Weighted clusters for the SU(6) Heisenberg model on the face-centred cubic lattice

SU(6) spins, each with six colours, sit on the infinite face-centred cubic lattice. Its 3D cell has one site (A), and A(1,0,0) is A shifted by (1,0,0) cells. Each cell's six bonds are equivalent, with J = 1: A–A(1,0,0), A–A(0,1,0), A–A(0,0,1), A–A(1,−1,0), A–A(1,0,1), A–A(0,1,1).
H = Σ J Pᵢⱼ counts each bond once. Pᵢⱼ swaps two sites' colours. Bound the ground-state energy per site, e.

Bounds are rounded outwards (lower ones down, upper ones up), and a tiny safety margin can shift even round values. Gaps and percentages come from the printed numbers.

Let p be the mean of ⟨P⟩ over the bonds. Then e = 6p. The contents of Young diagrams with at most six rows show 12p ≥ −5 on a twelve-arm star. Multiplying by 0.5 gives e ≥ −2.5000.

Any state bounds e from above. These repeat a unit along the given cell vectors, perhaps with commuting or disjoint gates on top, so that interval arithmetic can evaluate them on the infinite lattice.
optimized unit | repeated by | e ≤
four unentangled spins | (1,1,1) (1,−1,1) (1,−1,−1) | 10⁻⁶
one 6-site cluster | (1,1,1) (1,−1,−1) (1,−2,1) | −1.1388
one 6-site cluster joined by three 2-site gates | (2,−1,0) (1,0,2) (1,−2,0) | −1.1388

For Anderson's cluster bound, spread one cell's total coupling, 6 for p, over the matching terms in a cluster, to make an operator W. Averaged over its symmetry copies, ⟨W⟩ = e in the ground state, so e ≥ λ for its lowest eigenvalue λ. The weights can be tuned, and other terms added with weights that cancel over equivalent places, since neither changes that average. These are four of 27 clusters tried with tuned weights, each the best trade-off of bound and simplicity in its size range, except III, picked as a weaker contrast:
I, a triangle: A, A(1,0,0), A(0,0,−1)
II, a tetrahedron with three of its 24 neighbours: A, A(1,0,0), A(0,1,0), A(0,0,−1), A(−1,1,0), A(−1,0,−1), A(−1,1,−1)
III, a triangle with one of its 22 neighbours and three further sites: A, A(1,0,0), A(0,0,−1), A(0,1,0), A(0,2,0), A(−1,2,0), A(0,2,1)
IV, A with eight of its twelve neighbours: A, A(−1,0,0), A(0,1,1), A(0,−1,−1), A(0,−1,0), A(0,0,1), A(−1,1,0), A(−1,0,−1), A(1,0,0)

The table has certified lower bounds on e, with the number of free weights in brackets. The gap is from a row's best bound to the best trial state's energy, relative to 2.1388, that state's depth below the infinite-temperature energy 1.
cluster | sites | bonds | equal weights | tuned weights | added pair terms | added three-site terms | gap | seconds
I | 3 | 3 | −6.0001 | none free | none free | not run | 227% | <0.1
II | 7 | 15 | −4.9657 | −4.6001 (3) | none free | −4.6001 (8) | 162% | 0.6
III | 7 | 12 | −5.5001 | −5.0001 (1) | none free | −5.0001 (2) | 181% | 0.6
IV | 9 | 18 | −4.1789 | −3.7501 (6) | −3.7312 (11) | not run | 121% | 2
On IV, tuned weights close 14% of the gap from −4.1789 and added pair terms 0.62%.

Number the sites of IV from 1 to 9. Each row's terms share its weight evenly.
for | terms | equal weight | mean in a ground state of that W | tuned weight
p | 1–2 | 1/3 | −0.940 | 0.75
p | 1–3, 1–4 | 2/3 | −0.516 | 1.5
p | 1–5, 1–6, 1–7, 1–8 | 4/3 | −0.708 | 3
p | 1–9 | 1/3 | −0.196 | 0.75
p | 2–5, 2–6, 2–7, 2–8 | 4/3 | −0.748 | 0
p | 3–6, 3–7, 4–5, 4–8 | 4/3 | −0.704 | 0
p | 5–6, 7–8 | 2/3 | −0.866 | 0
Equal weights let p be −0.940 on 1–2 but −0.196 on the equivalent 1–9. Tuning gives these two terms the weights 0.75 and 0.75, and both means become −0.625 in a mixture of the tuned W's lowest states. For the Young diagrams [2,2,2,1,1,1], [3,2,1,1,1,1], [4,1,1,1,1,1], [2,2,2,2,1], [3,2,2,1,1], W's lowest levels are −3.7500, −3.7500, −3.7500, −3.0000, −3.0000, and no other sector goes below the least of them. With these rounded weights, interval Cholesky factorization proves W ≥ −3.7501, so e ≥ −3.7501.

No cluster here improves on the −2.5000 worked out above. So −2.5000 ≤ e ≤ −1.1388, which is 1.1388 to 2.5000 below the unentangled state's 0.